The magnetization curve of a spin-½ Heisenberg strip with four sites, one triangle, one square and one pendant spin per cell

Each cell n ∈ ℤ has spins aₙ, bₙ, cₙ and dₙ of length ½ (ħ = 1), and

H = H₀ − h Sᶻ_total, with H₀ = Σₙ [0.5 (aₙ·bₙ + cₙ·dₙ) + aₙ·cₙ + cₙ·aₙ₊₁ + aₙ·aₙ₊₁ + bₙ·bₙ₊₁].

Bound M, the ground state's Sᶻ per cell, for h ≥ 0.

Bounds on energies, M and h are rounded outwards (lower ones down, upper ones up). Widths come from the printed bounds.

Let e(h) be the ground-state energy per cell. At h = 2.4, the translates of

K = 0.25 a₁·b₁ + 0.25 a₂·b₂ + a₁·c₁ + c₁·a₂ + a₁·a₂ + b₁·b₂ + 0.5 c₁·d₁ − 1.2 aᶻ₁ − 1.2 aᶻ₂ − 1.2 bᶻ₁ − 1.2 bᶻ₂ − 2.4 cᶻ₁ − 2.4 dᶻ₁

add up to H. The lowest sectors of K begin at −2.386 for total Sᶻ = 0 (20 states), −3.806 for 1 (15), −(149 + 5√5)/40 ≈ −4.005 for 2 (6) and −3.55 for 3 (1). So e(2.4) ≥ −4.005.

Below, L ≤ e comes in the same way from clusters of up to eleven spins, with optimized weights. These are separate certificates, which are not printed, and L(2.4) = −3.859 improves on the bound from K. A matrix-product state with ⟨H₀⟩ ≤ ε and magnetization m (both rounded safely) gives e ≤ U = ε − hm, rounded up. Reversing all spins shows that M ≥ 0 for h > 0. A ground state at h is a trial state at h′, so (h′ − h)M ≤ U(h) − L(h′), and the best h′ on each side gives the last column. A cluster certificate proves M = 2 for h > 3.310.

h | ε | m | U | L | proved M
0 | −1.4494 | 0 | −1.4494 | −1.556 | within ±0.46
0.3 | −1.3979 | 0.2849 | −1.4833 | −1.592 | 0 to 0.80
0.6 | −1.2919 | 0.5428 | −1.6175 | −1.723 | 0.10 to 1.15
0.9 | −0.9658 | 1 | −1.8658 | −1.978 | 0.47 to 1.28
1.2 | −0.8333 | 1.1238 | −2.1818 | −2.308 | 0.76 to 1.36
1.5 | −0.694 | 1.2271 | −2.5346 | −2.652 | 0.92 to 1.45
1.8 | −0.5058 | 1.3409 | −2.9194 | −3.013 | 1.04 to 1.57
2.1 | −0.2368 | 1.4786 | −3.3418 | −3.402 | 1.14 to 1.68
2.4 | 0.0017 | 1.5853 | −3.803 | −3.859 | 1.33 to 1.73
2.7 | 0.2002 | 1.6631 | −4.2901 | −4.354 | 1.48 to 1.78
3 | 0.4587 | 1.7536 | −4.8021 | −4.854 | 1.57 to 1.84
3.3 | 1.0923 | 1.9522 | −5.3499 | −5.3531 | 1.65 to 2
3.6 | 1.25 | 2 | −5.95 | −5.95 | 2

The trial magnetization rises at every step of this grid until it saturates.

At h = 1.8, the rows 0.9 and 2.4 give (−1.978 + 2.9194)/0.9 ≤ M ≤ (−2.9194 + 3.859)/0.6. That interval depends on the cluster (a run of sites in the order a₁, b₁, c₁, d₁, a₂, …) as follows.

best of up to three clusters of each length, by the sum of both L | L(0.9) | L(2.4) | M(1.8) | width, as a part of saturation | time
a₁…b₂ | −2.308 | −4.005 | 0.67 to 1.81 | 57% | 0.06 s
a₁…c₂ | −2.308 | −4.005 | 0.67 to 1.81 | 57% | 0.1 s
a₁…d₂ | −2.308 | −4.005 | 0.67 to 1.81 | 57% | 0.2 s
a₁…a₃ | −2.145 | −3.865 | 0.86 to 1.58 | 36% | 0.3 s
a₁…b₃ | −1.978 | −3.859 | 1.04 to 1.57 | 27% | 0.4 s

The rounded table can't prove an exactly flat plateau, but it limits how wide one can be. A state of magnetization M has ⟨H₀⟩ ≥ L + hM for every row of the first table. To be a ground state it must lie at or below every trial energy, which is possible only between the fields listed here for chosen values of M.

M | ⟨H₀⟩ ≥ | lowest h | highest h
0 | −1.556 | 0 | (−1.2919 + 1.556)/0.5428 ≤ 0.49
1 | −1.078 | (−1.078 + 1.2919)/(1 − 0.5428) ≥ 0.46 | (−0.5058 + 1.078)/(1.3409 − 1) ≤ 1.68